Density-matrix bounds for arsine (AsH₃) as the orbital space grows

The model geometry is C3v, with these bond lengths in Å: each As–H 1.52. Angle: H1–As–H2 92°. H(M) is the Coulomb Hamiltonian of 8 electrons in the 4 highest filled orbitals of restricted Hartree–Fock/cc-pVDZ and the first M − 4 of their MP2 natural virtual orbitals, with 14 inner orbitals (10 a′, 4 a″) kept full. This finite model is defined by its integrals in double precision, and its lower bounds say nothing about the continuum.

Orbitals (Cs labels; main atomic weights; outer means beyond the valence shells):
1 (a′): σ(As–H); As 4s 62%, H 1s 35%
2 (a′): σ(As–H1); As 4p 45%, H1 1s 36%
3 (a″): σ(As–H2, As–H3); H2/H3 1s 54%, As 4p 45%
4 (a′): on As; As 4p 72%, As 4s 17%
5 (a′): σ*(As–H1); As 4p 53%, H1 1s 28%
6 (a″): σ*(As–H2, As–H3); As 4p 53%, H2/H3 1s 42%
7 (a′): σ*(As–H); H 1s 51%, As 4p 25%
8 (a′), 9 (a′), 10 (a″): outer As d
11 (a′), 12 (a″): outer

E(M) is its lowest singlet eigenvalue, in millihartree (mEh) from the Hartree–Fock determinant Φ, at −2235.8986 hartree. How tight are the lower bounds at M = 6, 7, 8, 10 and 12, and does a bound for one space hold in the next?

Energy bounds are rounded outwards (lower ones down, upper ones up), and the tabulated MP2, CCSD and CCSD(T) energies towards E. The gaps and percentages that follow come from the printed numbers.

⟨H⟩ is linear in the one- and two-electron density matrices (the moments), so its minimum under conditions that every state obeys is a lower bound, here certified in interval arithmetic. The minimizing moments are called the optimum. With annihilators a, occupations n = a†a and their total N, ⟨B†B⟩ ≥ 0 for any linear combination B of monomials aa (D), a†a† (Q) or a†a (G). For aaa (T1) or a†aa (T2), the three-electron terms cancel in ⟨B†B + BB†⟩ ≥ 0. The moments are spin-invariant, and obey the sum rules ⟨X(N − 8)⟩ = ⟨XS_z⟩ = 0 for X = 1 or a†a.

The MP2 occupations of orbitals 5 to 12 are 0.022, 0.022, 0.013, 0.0097, 0.0082, 0.0082, 0.0059, 0.0059. Full CI gives the trial states Ψ, which are numerically exact.
M | determinants | totally symmetric singlet functions | distinct moments | E ≤
6 | C(6,4)² = 225 | 57 | 204 | −27.1697
7 | C(7,4)² = 1,225 | 260 | 365 | −47.6720
8 | C(8,4)² = 4,900 | 924 | 616 | −59.274
10 | C(10,4)² = 44,100 | 7,028 | 1,391 | −83.65
12 | C(12,4)² = 245,025 | 35,585 | 2,778 | −100.54

Lower bounds, each with its gap over the correlation energy −E(M) and its seconds (– was not run):
M | DQ | DQG | DQG+T1 | DQG+T1+T2
6 | −43.32 (59%, 0.04) | −28.560 (5.1%, 0.09) | −27.586 (1.5%, 0.1) | −27.1764 (0.025%, 0.7)
7 | −92.0 (93%, 0.09) | −53.82 (13%, 0.2) | −49.85 (4.6%, 0.3) | −47.7307 (0.12%, 2.0)
8 | −202.9 (242%, 0.2) | −74.26 (25%, 0.3) | −64.02 (8.0%, 0.8) | −59.477 (0.34%, 6.0)
10 | −442 (428%, 1.3) | −113.9 (36%, 1.9) | −95.32 (14%, 4.7) | –
12 | −616 (513%, 12) | −133.9 (33%, 18) | −119.28 (19%, 27) | –

At M = 6 (moments are uncertified), the DQG optimum violates T1, for example on orbitals 2 [σ(As–H1)], 3 [σ(As–H2, As–H3)], 4 [on As], 5 [σ*(As–H1)] and 6 [σ*(As–H2, As–H3)]. Take B₁ = a₄↑a₂↓a₂↑, B₂ = a₄↑a₃↓a₃↑, B₃ = a₆↓a₆↑a₄↑ and B₄ = a₅↓a₅↑a₄↑ (braces are anticommutators).
rounded mean of | Ψ | DQG
{B₁†, B₁} = n₂↑n₂↓n₄↑ + (1−n₂↑)(1−n₂↓)(1−n₄↑) = 1 − n₂↑ − n₂↓ − n₄↑ + n₂↑n₂↓ + n₂↑n₄↑ + n₂↓n₄↑ | 0.9810 | 0.9816
{B₂†, B₂} = n₃↑n₃↓n₄↑ + (1−n₃↑)(1−n₃↓)(1−n₄↑) | 0.9810 | 0.9816
{B₃†, B₃} = n₄↑n₆↑n₆↓ + (1−n₄↑)(1−n₆↑)(1−n₆↓) | 0.0106 | 0.0097
{B₄†, B₄} = n₄↑n₅↑n₅↓ + (1−n₄↑)(1−n₅↑)(1−n₅↓) | 0.0106 | 0.0097
{B₁†, B₂} = [n₄↑ + (1−n₄↑)]a†₂↑a†₂↓a₃↓a₃↑ = a†₂↑a†₂↓a₃↓a₃↑ | 0.0025 | 0.0018
{B₁†, B₃} = [n₄↑ + (1−n₄↑)]a†₂↑a†₂↓a₆↓a₆↑ = a†₂↑a†₂↓a₆↓a₆↑ | −0.0187 | −0.0121
{B₁†, B₄} = [n₄↑ + (1−n₄↑)]a†₂↑a†₂↓a₅↓a₅↑ = a†₂↑a†₂↓a₅↓a₅↑ | −0.0667 | −0.0746
{B₂†, B₃} = [n₄↑ + (1−n₄↑)]a†₃↑a†₃↓a₆↓a₆↑ = a†₃↑a†₃↓a₆↓a₆↑ | −0.0667 | −0.0746
{B₂†, B₄} = [n₄↑ + (1−n₄↑)]a†₃↑a†₃↓a₅↓a₅↑ = a†₃↑a†₃↓a₅↓a₅↑ | −0.0187 | −0.0121
{B₃†, B₄} = [n₄↑ + (1−n₄↑)]a†₆↑a†₆↓a₅↓a₅↑ = a†₆↑a†₆↓a₅↓a₅↑ | 0.0061 | 0.0066
For B = B₁ − B₂ − 13B₃ + 13B₄, the last column gives ⟨B†B + BB†⟩ = 0.9816 + 0.9816 + 169×0.0097 + 169×0.0097 − 2×0.0018 + 26×0.0121 − 26×0.0746 − 26×0.0746 + 26×0.0121 − 338×0.0066 = −0.2426, against 0.9820 in Ψ. Alone, this 4×4 block gives E ≥ −28.550, closing 0.7% of the gap.

At M = 6, the DQG optimum violates T2, for example on orbitals 2 [σ(As–H1)], 3 [σ(As–H2, As–H3)] and 4 [on As]. Take B₁ = a†₄↓a₃↑a₂↑, B₂ = a†₃↓a₄↑a₂↑ and B₃ = a†₂↓a₄↑a₃↑.
rounded mean of | Ψ | DQG
{B₁†, B₁} = n₂↑n₃↑(1−n₄↓) + (1−n₂↑)(1−n₃↑)n₄↓ = n₄↓ + n₂↑n₃↑ − n₂↑n₄↓ − n₃↑n₄↓ | 0.0084 | 0.0079
{B₂†, B₂} = n₂↑(1−n₃↓)n₄↑ + (1−n₂↑)n₃↓(1−n₄↑) | 0.0049 | 0.0060
{B₃†, B₃} = (1−n₂↓)n₃↑n₄↑ + n₂↓(1−n₃↑)(1−n₄↑) | 0.0049 | 0.0060
{B₁†, B₂} = −[n₂↑ + (1−n₂↑)]a†₃↑a†₃↓a₄↓a₄↑ = −a†₃↑a†₃↓a₄↓a₄↑ | −0.0054 | −0.0063
{B₁†, B₃} = [n₃↑ + (1−n₃↑)]a†₂↑a†₂↓a₄↓a₄↑ = a†₂↑a†₂↓a₄↓a₄↑ | 0.0054 | 0.0063
{B₂†, B₃} = −[n₄↑ + (1−n₄↑)]a†₂↑a†₂↓a₃↓a₃↑ = −a†₂↑a†₂↓a₃↓a₃↑ | −0.0025 | −0.0018
For B = 3B₁ + 2B₂ − 2B₃, the last column gives ⟨B†B + BB†⟩ = 9×0.0079 + 4×0.0060 + 4×0.0060 − 12×0.0063 − 12×0.0063 + 8×0.0018 = −0.0177, against 0.0052 in Ψ. Alone, this 3×3 block gives E ≥ −28.398, closing 12% of the gap.

At M = 7, the DQG optimum violates T1, for example on orbitals 1 [σ(As–H)], 4 [on As], 5 [σ*(As–H1)] and 6 [σ*(As–H2, As–H3)]. Take B₁ = a₆↑a₅↑a₁↑ and B₂ = a₆↑a₅↑a₄↑.
rounded mean of | Ψ | DQG
{B₁†, B₁} = n₁↑n₅↑n₆↑ + (1−n₁↑)(1−n₅↑)(1−n₆↑) = 1 − n₁↑ − n₅↑ − n₆↑ + n₁↑n₅↑ + n₁↑n₆↑ + n₅↑n₆↑ | 0.0022 | 0.0057
{B₂†, B₂} = n₄↑n₅↑n₆↑ + (1−n₄↑)(1−n₅↑)(1−n₆↑) | 0.0021 | 0.0007
{B₁†, B₂} = [n₅↑n₆↑ − (1−n₅↑)(1−n₆↑)]a†₁↑a₄↑ = −(1 − n₅↑ − n₆↑)a†₁↑a₄↑ | −0.0018 | −0.0048
In the last column the cross term's size exceeds the Cauchy–Schwarz limit √(0.0057×0.0007) = 0.0020. For B = B₁ + B₂, ⟨B†B + BB†⟩ = 0.0057 + 0.0007 − 2×0.0048 = −0.0032, against 0.0007 in Ψ. Alone, this 2×2 block gives E ≥ −53.77, closing 0.8% of the gap.

At M = 7, the DQG optimum violates T2, for example on orbitals 1 [σ(As–H)], 4 [on As] and 7 [σ*(As–H)]. Take B₁ = a†₁↓a₇↓a₁↑ and B₂ = a†₄↓a₇↓a₁↑.
rounded mean of | Ψ | DQG
{B₁†, B₁} = n₁↑(1−n₁↓)n₇↓ + (1−n₁↑)n₁↓(1−n₇↓) = n₁↓ − n₁↑n₁↓ + n₁↑n₇↓ − n₁↓n₇↓ | 0.0021 | 0.0017
{B₂†, B₂} = n₁↑(1−n₄↓)n₇↓ + (1−n₁↑)n₄↓(1−n₇↓) | 0.0031 | 0.0014
{B₁†, B₂} = −[n₁↑n₇↓ − (1−n₁↑)(1−n₇↓)]a†₄↓a₁↓ = (1 − n₁↑ − n₇↓)a†₄↓a₁↓ | −0.0016 | −0.0024
In the last column the cross term's size exceeds the Cauchy–Schwarz limit √(0.0017×0.0014) = 0.0015. For B = B₁ + B₂, ⟨B†B + BB†⟩ = 0.0017 + 0.0014 − 2×0.0024 = −0.0017, against 0.0020 in Ψ. Alone, this 2×2 block gives E ≥ −53.79, closing 0.5% of the gap.

The best bounds enclose the fall in E at each step. The last two columns name the first trial state that lies below the smaller space's lower bound.
step | at least | at most | undercuts DQG | undercuts DQ
6 → 7 | −27.1764 − (−47.6720) = 20.4956 | −27.1697 − (−47.7307) = 20.561 | M = 7 | M = 7
7 → 8 | −47.7307 − (−59.274) = 11.5433 | −47.6720 − (−59.477) = 11.805 | M = 8 | M = 12
8 → 10 | −59.477 − (−83.65) = 24.173 | −59.274 − (−95.32) = 36.046 | M = 10 | none here
10 → 12 | −95.32 − (−100.54) = 5.22 | −83.65 − (−119.28) = 35.63 | none here | none here
So a bound does not carry over: the best one for M = 6, 7, 8 or 10 is provably false in the next space.

Floating-point approximations, and the side of E(M) on which the bounds put them:
M | MP2 | CCSD | CCSD(T)
6 | −19.0 above | −27.126 above | −27.1548 above
7 | −31.5 above | −47.514 above | −47.627 above
8 | −42.1 above | −58.73 above | −59.121 above
10 | −64.2 above | −82.18 above | −83.32 above
12 | −78.7 above | −98.88 above | −100.17 above
With all 24 virtual orbitals, MP2 gives −124.2.